Chiral 4-state clock chain, with J₁, J₂, J₃, D₂ and D₃

An infinite chain has angles φ that are multiples of 90°. The energy is the sum over i of w = J₁·cos(φᵢ − φᵢ₋₁) + J₂·cos(φᵢ − φᵢ₋₂) + J₃·cos(φᵢ − φᵢ₋₃) + D₂·cos(φᵢ − φᵢ₋₂ − 90°) + D₃·cos(φᵢ − φᵢ₋₃ − 90°). Bound the least energy per site, E₀, over all sequences, for (J₁, J₂, J₃, D₂, D₃) = (−3, −4, 3, 2, −2), (−1, −1, 1, 1, −2) and (−4, −8, 7, −7, 2).

Only the turns φᵢ − φᵢ₋₁ matter. Write each as a digit, in units of 90°. A sequence is a walk v → v′ on 16 states, the last two symbols, and w(x) is the cost of appending x. For any function u, u(v′) − u(v) telescopes, so E₀ ≥ min [w + u(v′) − u(v)] over all steps. Any cycle's mean cost is an upper bound, and the best u reaches the minimum mean cycle.

For (−3, −4, 3, 2, −2), no step is cheaper than appending 0 to 20, so E₀ ≥ −3 − 4 − 3 = −10. Let fₖ(v) = min [w + fₖ₋₁(v′)], with f₀ = 0, be the least cost of k steps from v.

v | w(0) | w(1) | w(2) | w(3) | f₁ | f₂ | f₃ | f₄
00 | −4 | 0 | 4 | 0 | −4 | −8 | −12 | −16
01 | −3 | 1 | 3 | −1 | −3 | −12 | −16 | −20
02 | −2 | 0 | 2 | 0 | −2 | −12 | −16 | −20
03 | −3 | −1 | 3 | 1 | −3 | −8 | −12 | −16
10 | −9 | −1 | 9 | 1 | −9 | −13 | −17 | −21
11 | −4 | 6 | 4 | −6 | −6 | −13 | −17 | −21
12 | 3 | 1 | −3 | −1 | −3 | −8 | −14 | −20
13 | −2 | −6 | 2 | 6 | −6 | −8 | −14 | −17
20 | −10 | 4 | 10 | −4 | −10 | −14 | −18 | −22
21 | 1 | 7 | −1 | −7 | −7 | −13 | −15 | −21
22 | 4 | −4 | −4 | 4 | −4 | −11 | −17 | −21
23 | −7 | −7 | 7 | 7 | −7 | −12 | −16 | −20
30 | −5 | 5 | 5 | −5 | −5 | −9 | −13 | −17
31 | 2 | 2 | −2 | −2 | −2 | −8 | −11 | −16
32 | −1 | −5 | 1 | 5 | −5 | −12 | −18 | −20
33 | −8 | −2 | 8 | 2 | −8 | −13 | −17 | −21

Cutting the walk into free pieces of k steps gives E₀ ≥ min fₖ/k = −10, −7, −6, −11/2. Karp's algorithm finds the cycle (12213), which gives E₀ ≤ −22/5, leaving gaps of 51%, 23%, 14%, 9.9%. Gaps are relative to the full range of the energy per site, from the minimum to the maximum mean cycle, 166/15. Take u = min [fₖ + (22/5)k] over k = 0 to 4. Then no excess Δ = w + u(v′) − u(v) + 22/5 is negative:

v | u | Δ(0) | Δ(1) | Δ(2) | Δ(3)
00 | 0 | 2/5 | 6/5 | 26/5 | 22/5
01 | −16/5 | 0 | 22/5 | 41/5 | 5
02 | −16/5 | 0 | 17/5 | 29/5 | 22/5
03 | 0 | 4/5 | 17/5 | 13/5 | 6/5
10 | −23/5 | 0 | 24/5 | 74/5 | 10
11 | −21/5 | 0 | 52/5 | 51/5 | 1
12 | −12/5 | 21/5 | 18/5 | 0 | 13/5
13 | −8/5 | 17/5 | 0 | 16/5 | 39/5
20 | −28/5 | 0 | 54/5 | 84/5 | 6
21 | −21/5 | 5 | 57/5 | 26/5 | 0
22 | −19/5 | 33/5 | 0 | 2/5 | 9
23 | −16/5 | 0 | 3/5 | 49/5 | 52/5
30 | −3/5 | 0 | 34/5 | 34/5 | 0
31 | 0 | 9/5 | 11/5 | 0 | 4/5
32 | −24/5 | 13/5 | 0 | 32/5 | 11
33 | −21/5 | 0 | 33/5 | 59/5 | 32/5

Δ vanishes along 13 → 31 → 12 → 22 → 21 → 13, which repeats (12213), so E₀ = (3J₂ + 3D₃ − 2J₁ − 2J₃ − 2D₂)/5 = −22/5. No other cycle ties. A cheapest fault, …(12213) 122213 (12213)…, pays 2/5 on 22 → 22. Now vary D₃ alone. As E₀ is concave, certificates at the crossings and limits (not shown) prove the whole table.

a ground state | E₀ | range
(001) | D₃ − 2 | D₃ ≤ −3
(12213) | (3D₃ − 16)/5 | −3 ≤ D₃ ≤ −18/11
(03) | (−10 − D₃)/2 | −18/11 ≤ D₃ ≤ 2/3
(003) | (−14 − 3D₃)/3 | D₃ ≥ 2/3

For (−1, −1, 1, 1, −2), no step is cheaper than appending 0 to 10, so E₀ ≥ −1 − 1 − 2 = −4.

v | w(0) | w(1) | w(2) | w(3) | f₁ | f₂ | f₃ | f₄
00 | −1 | −1 | 1 | 1 | −1 | −3 | −7 | −8
01 | −2 | 0 | 2 | 0 | −2 | −6 | −7 | −9
02 | −1 | 1 | 1 | −1 | −1 | −5 | −7 | −7
03 | 0 | 0 | 0 | 0 | 0 | −3 | −5 | −7
10 | −4 | 0 | 4 | 0 | −4 | −5 | −7 | −11
11 | −1 | 3 | 1 | −3 | −3 | −6 | −7 | −10
12 | 2 | 0 | −2 | 0 | −2 | −5 | −7 | −10
13 | −1 | −3 | 1 | 3 | −3 | −4 | −7 | −10
20 | −3 | 3 | 3 | −3 | −3 | −4 | −6 | −10
21 | 2 | 2 | −2 | −2 | −2 | −5 | −7 | −9
22 | 1 | −3 | −1 | 3 | −3 | −5 | −8 | −10
23 | −4 | −2 | 4 | 2 | −4 | −6 | −6 | −9
30 | 0 | 2 | 0 | −2 | −2 | −2 | −5 | −7
31 | 1 | −1 | −1 | 1 | −1 | −4 | −7 | −8
32 | −2 | −2 | 2 | 2 | −2 | −5 | −7 | −9
33 | −3 | 1 | 3 | −1 | −3 | −5 | −6 | −8

So E₀ ≥ min fₖ/k = −4, −3, −8/3, −11/4. Karp's algorithm finds the cycle (001), which gives E₀ ≤ −7/3, leaving gaps of 31%, 13%, 6.3%, 7.8%. Gaps are relative to the full range, 16/3. Take u = min [fₖ + (7/3)k] over k = 0 to 4. Then no excess Δ = w + u(v′) − u(v) + 7/3 is negative:

v | u | Δ(0) | Δ(1) | Δ(2) | Δ(3)
00 | 0 | 4/3 | 0 | 3 | 10/3
01 | −4/3 | 0 | 7/3 | 5 | 3
02 | −1/3 | 1 | 10/3 | 8/3 | 0
03 | 0 | 7/3 | 7/3 | 2 | 5/3
10 | −5/3 | 0 | 8/3 | 23/3 | 4
11 | −4/3 | 1 | 16/3 | 4 | 0
12 | −2/3 | 13/3 | 8/3 | 0 | 4/3
13 | −2/3 | 2 | 0 | 11/3 | 16/3
20 | −2/3 | 0 | 14/3 | 17/3 | 0
21 | −1/3 | 3 | 10/3 | 0 | 0
22 | −1 | 11/3 | 0 | 4/3 | 14/3
23 | −5/3 | 0 | 2 | 23/3 | 16/3
30 | 0 | 7/3 | 3 | 2 | 1/3
31 | 0 | 5/3 | 0 | 2/3 | 8/3
32 | −1/3 | 0 | 1/3 | 11/3 | 3
33 | −2/3 | 0 | 4 | 17/3 | 4/3

Δ vanishes along 01 → 10 → 00 → 01, which repeats (001), so E₀ = (2J₁ + J₂ + 2D₂ + 3D₃)/3 = −7/3. The only other such cycles, (113) and (122), share no state with it or each other, so there is no residual entropy. Now vary D₃ alone.

a ground state | E₀ | range
(001) | (3D₃ − 1)/3 | D₃ ≤ −5/3
(12213) | (3D₃ − 5)/5 | −5/3 ≤ D₃ ≤ −10/9
(033) | −5/3 | −10/9 ≤ D₃ ≤ −2/3
(03) | (−4 − D₃)/2 | −2/3 ≤ D₃ ≤ 2/3
(003) | (−5 − 3D₃)/3 | D₃ ≥ 2/3

For (−4, −8, 7, −7, 2), no step is cheaper than appending 0 to 20, so E₀ ≥ −4 − 8 − 7 = −19.

v | w(0) | w(1) | w(2) | w(3) | f₁ | f₂ | f₃ | f₄
00 | −5 | −5 | 5 | 5 | −5 | −14 | −28 | −37
01 | −9 | 1 | 9 | −1 | −9 | −23 | −32 | −46
02 | −3 | 5 | 3 | −5 | −5 | −22 | −30 | −40
03 | 1 | −1 | −1 | 1 | −1 | −13 | −21 | −31
10 | −10 | −14 | 10 | 14 | −14 | −23 | −37 | −46
11 | −18 | 6 | 18 | −6 | −18 | −32 | −41 | −55
12 | 2 | 14 | −2 | −14 | −14 | −29 | −39 | −49
13 | 10 | −6 | −10 | 6 | −10 | −16 | −27 | −40
20 | −19 | −9 | 19 | 9 | −19 | −24 | −33 | −47
21 | −13 | 15 | 13 | −15 | −15 | −27 | −36 | −50
22 | 11 | 9 | −11 | −9 | −11 | −24 | −35 | −46
23 | 5 | −15 | −5 | 15 | −15 | −25 | −35 | −42
30 | −14 | 0 | 14 | 0 | −14 | −19 | −28 | −42
31 | −4 | 10 | 4 | −10 | −10 | −20 | −27 | −41
32 | 6 | 0 | −6 | 0 | −6 | −17 | −30 | −41
33 | −4 | −10 | 4 | 10 | −10 | −20 | −30 | −37

So E₀ ≥ min fₖ/k = −19, −16, −41/3, −55/4. Karp's algorithm finds the cycle (01), which gives E₀ ≤ −23/2, leaving gaps of 28%, 17%, 8.0%, 8.3%. Gaps are relative to the full range, 163/6. Take u = min [fₖ + (23/2)k] over k = 0 to 4. Then no excess Δ = w + u(v′) − u(v) + 23/2 is negative:

v | u | Δ(0) | Δ(1) | Δ(2) | Δ(3)
00 | 0 | 13/2 | 13/2 | 33/2 | 33/2
01 | 0 | 0 | 7/2 | 29/2 | 21/2
02 | 0 | 1 | 25/2 | 27/2 | 3
03 | 0 | 10 | 21/2 | 21/2 | 25/2
10 | −5/2 | 4 | 0 | 24 | 28
11 | −9 | 0 | 35/2 | 65/2 | 29/2
12 | −6 | 12 | 55/2 | 29/2 | 0
13 | 0 | 19 | 11/2 | 3/2 | 35/2
20 | −15/2 | 0 | 10 | 38 | 28
21 | −4 | 0 | 43/2 | 45/2 | 1/2
22 | −1 | 16 | 35/2 | 1/2 | 0
23 | −7/2 | 35/2 | 0 | 10 | 30
30 | −5/2 | 0 | 14 | 28 | 14
31 | 0 | 5 | 25/2 | 19/2 | 3/2
32 | 0 | 10 | 15/2 | 9/2 | 8
33 | 0 | 5 | 3/2 | 31/2 | 43/2

Δ vanishes along 01 → 10 → 01, which repeats (01), so E₀ = (J₁ − J₃ + 2D₂ + D₃)/2 = −23/2. No other cycle ties. A cheapest fault, …(01) 101 (01)…, pays 7/2 on 01 → 11. Now vary D₃ alone.

a ground state | E₀ | range
(001) | D₃ − 10 | D₃ ≤ −5
(01) | (D₃ − 25)/2 | −5 ≤ D₃ ≤ 3
(2) | −11 | 3 ≤ D₃ ≤ 11/3
(13223) | (−44 − 3D₃)/5 | 11/3 ≤ D₃ ≤ 31/3
(223) | (−14 − 3D₃)/3 | D₃ ≥ 31/3